Weighted clusters for the spin-1 bilinear-biquadratic model on the Shastry–Sutherland lattice with centred squares, J = (1, 1, 1), b = −1

Spins 1 sit on the infinite Shastry–Sutherland lattice with centred squares. Its 2D cell has six sites (A1 to A4, B1, B2), and A2(0,−1) is A2 shifted by (0,−1) cells. Each cell's 18 bonds form three symmetry classes:
class 1, J₁ = 1: A1–A2, A1–A2(0,−1), A1–A3, A1–A3(−1,0), A2–A4, A2–A4(−1,0), A3–A4, A3–A4(0,−1) (making a connected net)
class 2, J₂ = 1: A1–A4(−1,0), A2–A3(0,1) (making dimers)
class 3, J₃ = 1: A1–B1, A1–B2, A2–B1(0,1), A2–B2, A3–B1(1,0), A3–B2, A4–B1(1,1), A4–B2 (spokes, making a connected net)
H = Σ J [Sᵢ·Sⱼ + b (Sᵢ·Sⱼ)²] counts each bond once, with b = −1 and ħ = 1. Bound the ground-state energy per site, e.

Bounds are rounded outwards (lower ones down, upper ones up). Gaps and percentages come from the printed numbers.

Let c₁, c₂, c₃ be the means of ⟨S·S⟩ over each class and q₁, q₂, q₃ those of ⟨(S·S)²⟩ over each class. Then e = (4/3)c₁ + (1/3)c₂ + (4/3)c₃ − (4/3)q₁ − (1/3)q₂ − (4/3)q₃. One bond has S·S = −2, −1, 1 at total spin 0, 1, 2, with levels −6, −2, 0. Term by term, e ≥ −3 × 6 = −18.0000.

Any state bounds e from above. These repeat a unit along the given cell vectors, perhaps with commuting or disjoint gates on top, so that interval arithmetic can evaluate them on the infinite lattice.
optimized unit | repeated by | e ≤
twelve unentangled spins | (1,1) (1,−1) | −6.2243
two 9-site clusters | (1,1) (1,−2) | −7.1311
two 9-site clusters joined by six 3-site gates | (1,1) (1,−2) | −7.4495

For Anderson's cluster bound, spread one cell's total couplings, 8 for c₁, 2 for c₂, 8 for c₃, −8 for q₁, −2 for q₂ and −8 for q₃, over the matching terms in a cluster, to make an operator W. Averaged over its symmetry copies, ⟨W⟩ = 6e in the ground state, so e ≥ λ/6 for its lowest eigenvalue λ. The weights can be tuned, and other terms added with weights that cancel over equivalent places, since neither changes that average. These are five of 31 clusters tried with tuned weights, each the best trade-off of bound and simplicity in its size range, except IV, picked as a weaker contrast:
I, a triangle with two of its nine neighbours: A1, A2, B2, A4, A4(−1,0)
II, A1 with five of its seven neighbours: A1, A4(−1,0), A2, A3(−1,0), B1, B2
III, A1 with its seven neighbours: A1, A4(−1,0), A2, A3(−1,0), B1, B2, A3, A2(0,−1)
IV, a class-2 bond with six of its ten neighbours: A1, A4(−1,0), A2, A3(−1,0), B1, B2, B1(0,1), B2(−1,0)
V, A1 with its seven neighbours and two further sites: A1, A4(−1,0), A2, A3(−1,0), B1, B2, A3, A2(0,−1), A4, A4(−1,−1)

The table has certified lower bounds on e, with the number of free weights in brackets. The gap is from a row's best bound to the best trial state's energy, relative to 3.4495, that state's depth below the infinite-temperature energy −4.
cluster | sites | bonds by class | equal weights | tuned weights | added pair terms | added four-site terms | gap | seconds
I | 5 | 3+1+3 | −9.5527 | −9.0933 (8) | none free | none free | 48% | 0.1
II | 6 | 4+1+4 | −9.8263 | −8.6923 (4) | none free | none free | 36% | 0.2
III | 8 | 6+2+6 | −9.3480 | −8.0718 (10) | −8.0711 (12) | −8.0700 (15) | 18% | 2
IV | 8 | 4+1+8 | −8.6736 | −8.6230 (2) | −8.5977 (4) | none free | 33% | 0.5
V | 10 | 10+2+8 | −8.7648 | −8.0235 (16) | −7.9935 (24) | not run | 16% | 32
On V, tuned weights close 56% of the gap from −8.7648 and added pair terms 2.3%.

Number the sites of III from 1 to 8. Each row's terms share its weight evenly.
for | terms | equal weight | mean in a ground state of that W | tuned weight
c₁ | 1–3, 1–4 | 8/3 | −0.585 | 3.46
c₁ | 1–7, 1–8 | 8/3 | −0.426 | 2.72
c₁ | 2–3, 2–4 | 8/3 | −1.179 | 1.82
c₂ | 1–2 | 1 | 0.130 | 0.73
c₂ | 7–8 | 1 | −0.647 | 1.27
c₃ | 1–5, 1–6 | 8/3 | −0.054 | 3.65
c₃ | 3–6, 4–5 | 8/3 | −0.918 | 2.43
c₃ | 5–8, 6–7 | 8/3 | −1.323 | 1.92
q₁ | 1–3, 1–4 | −8/3 | 2.295 | −4.34
q₁ | 1–7, 1–8 | −8/3 | 2.218 | −5.09
q₁ | 2–3, 2–4 | −8/3 | 2.833 | 1.43
q₂ | 1–2 | −1 | 1.716 | −2.99
q₂ | 7–8 | −1 | 2.253 | 0.99
q₃ | 1–5, 1–6 | −8/3 | 1.892 | −7.99
q₃ | 3–6, 4–5 | −8/3 | 2.522 | 0.21
q₃ | 5–8, 6–7 | −8/3 | 3.105 | −0.22
Equal weights let c₃ be −1.323 on 5–8 but −0.054 on the equivalent 1–5. Tuning gives these two terms the weights 0.96 and 1.8, and both means become −0.630 in a mixture of the tuned W's lowest states. For total Sᶻ = 0, 1, 2, 3, 4, W's lowest levels are −48.4371, −48.4371, −48.4297, −48.4194, −48.4194, and no other sector goes below the least of them. With these rounded weights, interval Cholesky factorization proves W ≥ −48.4371, so e ≥ −8.0729. The table's −8.0718 comes from a separate certificate, with the weights tuned to seven decimals.

The best lower bound is the table's entry for V with added pair terms, whose certificate isn't printed. So −7.9935 ≤ e ≤ −7.4495, which is 1.2252 to 1.7692 below the unentangled state's −6.2243. Diagonalizing 12 sites with periods (1,1) (1,−1) gives an uncertified −7.9169.
uncertified mean | optimum of cluster V | best trial state | difference × coefficient in e
c₁ | −0.2852 | −0.2676 | 0.0235
c₂ | −0.5068 | −0.2711 | 0.0786
c₃ | −0.5730 | −0.4478 | 0.1669
q₁ | 2.0929 | 2.0388 | 0.0721
q₂ | 2.2205 | 1.9940 | 0.0755
q₃ | 2.3621 | 2.2668 | 0.1271
The last column adds up to 0.5437, which differs from cluster V's gap of 0.5440 owing to rounding.

Retuning cluster III, without added terms, at other values of b gives these bounds, beside some of its uncertified means:
b | e ≥ | q₁ | q₂ | q₃
−1.75 | −13.1674 | 2.10 | 2.18 | 2.50
−1.5 | −11.4578 | 2.08 | 2.18 | 2.49
−1.25 | −9.7575 | 2.07 | 2.17 | 2.47
−0.75 | −6.4095 | 2.03 | 2.16 | 2.38
−0.5 | −4.7822 | 1.98 | 2.13 | 2.30
0 | −1.9212 | 1.54 | 1.62 | 1.58
Used as a trial state at another b, the original ground state has energy e + ((4/3)q₁ + (1/3)q₂ + (4/3)q₃)(b + 1), which can't be below that row's bound. Since e ≤ −7.4495, b = 0 gives (4/3)q₁ + (1/3)q₂ + (4/3)q₃ ≥ (−1.9212 + 7.4495)/1 ≥ 5.528 and b = −1.75 gives (4/3)q₁ + (1/3)q₂ + (4/3)q₃ ≤ (−13.1674 + 7.4495)/(−0.75) ≤ 7.624.